Ground-state bootstrap of a Kerr oscillator with two- and four-photon driving

A bosonic mode a has, with no cut-off on the number of quanta,
  H = 0.25a†³a³ + 0.5a†²a² + a†a − 0.5(a†² + a²) + 0.1(a†⁴ + a⁴) − 0.25(a†³a + a†a³).
Bound its lowest eigenvalue E₀ on both sides.

Bounds, including derived ones, are rounded outwards (lower ones down, upper ones up). Widths and growth factors come from the printed numbers.

Means are taken in a ground state, averaged over a → −a and complex conjugation, so they are real. The equation of motion is
  [a, H] = 0.75a†²a³ + 0.4a†³ − 0.75a†²a + a†a² − 0.25a³ − a† + a
For y(m, n) = ⟨a†ᵐaⁿ⟩, stationarity is the recursion
  0.75(m − n) y(m + 2, n + 2) − 0.4n y(m + 3, n − 1) − 0.25(m − 3n) y(m + 2, n) + 0.25(m − n)(3m + 3n + 1) y(m + 1, n + 1) − 0.25(3m − n) y(m, n + 2) + 0.4m y(m − 1, n + 3) − 0.6n(n − 1) y(m + 2, n − 2) + 0.25n(3n + 1) y(m + 1, n − 1) + 0.25(m − n)(m² + mn + n² − m − n + 4) y(m, n) − 0.25m(3m + 1) y(m − 1, n + 1) + 0.6m(m − 1) y(m − 2, n + 2) − 0.4n(n − 2)(n − 1) y(m + 1, n − 3) + 0.25n²(n − 1) y(m, n − 2) − 0.25m²(m − 1) y(m − 2, n) + 0.4m(m − 2)(m − 1) y(m − 3, n + 1) − 0.1n(n − 3)(n − 2)(n − 1) y(m, n − 4) + 0.1m(m − 3)(m − 2)(m − 1) y(m − 4, n) = 0
Some of its first cases, as ⟨[O, H]⟩ = 0, are
  O = a²: 1.5⟨a†²a⁴⟩ − 0.5⟨a⁴⟩ + 4.3⟨a†a³⟩ − 1.5⟨a†²a²⟩ + 4.2⟨a²⟩ − 3.5⟨a†a⟩ − 1 = 0
  O = a†a³: 1.5⟨a†³a⁵⟩ − 0.4⟨a⁶⟩ + 7.7⟨a†²a⁴⟩ − 2⟨a†³a³⟩ + ⟨a⁴⟩ + 10.1⟨a†a³⟩ − 7.5⟨a†²a²⟩ + 2.4⟨a²⟩ − 4.5⟨a†a⟩ = 0
  O = a⁴: 3⟨a†²a⁶⟩ − ⟨a⁶⟩ + 13⟨a†a⁵⟩ − 3⟨a†²a⁴⟩ + 1.6⟨a†³a³⟩ + 16⟨a⁴⟩ − 13⟨a†a³⟩ + 7.2⟨a†²a²⟩ − 12⟨a²⟩ + 9.6⟨a†a⟩ + 2.4 = 0
  O = a†a⁵: 3⟨a†³a⁷⟩ − 0.4⟨a⁸⟩ − 0.5⟨a†a⁷⟩ + 19⟨a†²a⁶⟩ − 3.5⟨a†³a⁵⟩ + 2⟨a†⁴a⁴⟩ + ⟨a⁶⟩ + 29⟨a†a⁵⟩ − 20⟨a†²a⁴⟩ + 12⟨a†³a³⟩ − 25⟨a†a³⟩ + 24⟨a†²a²⟩ + 12⟨a†a⟩ = 0
No operator lowers the ground energy, so ⟨O†[H, O]⟩ ≥ 0:
  O = a: −0.75⟨a†³a³⟩ − 0.4⟨a⁴⟩ + ⟨a†a³⟩ − ⟨a†²a²⟩ + ⟨a²⟩ − ⟨a†a⟩ ≥ 0
  O = a†: 0.75⟨a†³a³⟩ + 0.4⟨a⁴⟩ − ⟨a†a³⟩ + 3.25⟨a†²a²⟩ − 2.5⟨a²⟩ + 3⟨a†a⟩ + 1 ≥ 0
  O = a†a: −1.6⟨a⁴⟩ + ⟨a†a³⟩ + 2⟨a²⟩ ≥ 0
  O = a²: −1.5⟨a†⁴a⁴⟩ − 0.8⟨a†a⁵⟩ + 2⟨a†²a⁴⟩ − 3.5⟨a†³a³⟩ − 1.2⟨a⁴⟩ + 3.5⟨a†a³⟩ − 3⟨a†²a²⟩ + ⟨a²⟩ ≥ 0
  O = a†²: 1.5⟨a†⁴a⁴⟩ + 0.8⟨a†a⁵⟩ − 2⟨a†²a⁴⟩ + 15.5⟨a†³a³⟩ + 2.8⟨a⁴⟩ − 13.5⟨a†a³⟩ + 42⟨a†²a²⟩ − 17⟨a²⟩ + 33⟨a†a⟩ + 6 ≥ 0

For a short certificate, H equals −0.172 + Σ v†Gv, where the positive pivots of G's Gaussian elimination show that it is a sum of squares:
  v = (a², 1), G = [0.5082, −0.175; −0.175, 0.063], pivots ≈ 0.51, 0.0027
    v†Gv = 0.5082a†²a² − 0.175(a†² + a²) + 0.063
  v = (a³, a†²a, a, a†), G = [0.2384, 0, −0.327, 0.1; 0, 0.0116, 0.077, −0.0273; −0.327, 0.077, 0.977, −0.325; 0.1, −0.0273, −0.325, 0.109], pivots ≈ 0.24, 0.012, 0.017, 2.8×10⁻⁴
    v†Gv = 0.25a†³a³ + 0.1(a†⁴ + a⁴) − 0.25(a†³a + a†a³) − 0.0082a†²a² − 0.325(a†² + a²) + a†a + 0.109
So E₀ ≥ −0.172.

By themselves, squares O†O with O above degree 3 add nothing, since their leading terms can't cancel. They count in the rows that impose both ⟨O†O⟩ ≥ 0 and ⟨O†[H, O]⟩ ≥ 0. The table has the least and greatest ⟨H⟩ that the constraints allow, for all O up to a degree, from exactly checked semidefinite duals. The width between them is relative to 0.166, the best upper bound's gain over the best coherent state, whose energy is about 0.

constraints | free moments | lower | upper | width | seconds
squares only | 9 | −0.166412 | none | — | 0.01
both, degree 3 | 12 | −0.166412 | −0.1565 | 0.060 | 0.04
both, degree 4 | 15 | −0.166394 | −0.1628 | 0.022 | 0.06
both, degree 5 | 18 | −0.166374027 | −0.166373984 | 2.6×10⁻⁷ | 0.1

A trial state with 70 oscillator states gives E₀ ≤ −0.166374026. With constraints left out at degree 4, each bound's distance from the opposite end of the best interval, [−0.166374027, −0.166374026], grows by the factor in brackets:

restriction | lower | upper
O above degree 3 only annihilates | −0.166411 (×1.9) | −0.1588 (×2.1)
O above degree 3 has at most one creation operator | −0.166411 (×1.9) | −0.1598 (×1.8)
⟨O†[H, O]⟩ ≥ 0 only to degree 3, stationarity kept | −0.166410 (×1.8) | −0.1618 (×1.3)
⟨O†O⟩ only to degree 3 | −0.166412 (×1.9) | −0.1595 (×1.9)

With ⟨H⟩ at most the trial state's energy, the constraints bound other means, beside uncertified values.

mean of | certified at degree 4 | an optimum with squares only
a†a | [0.11873, 0.11881] | 0.12
a†²a² | [0.12287, 0.12293] | 0.12
a†² + a² | [0.69520, 0.69534] | 0.70

The vacuum gives E₀ ≤ 0. On the Fock states |0⟩, |2⟩, |4⟩,
  H = [0, −0.5√2, 0.2√6; −0.5√2, 3, −2√3; 0.2√6, −2√3, 16],
and the vector (1, 0.25, 0.02) gives E₀ ≤ −0.1643. The ratio ⟨a†²a²⟩/⟨a†a⟩² is in [8.704, 8.721], so the quanta are bunched. The variance of i(a† − a) is in [0.5421, 0.5425], below the vacuum's 1.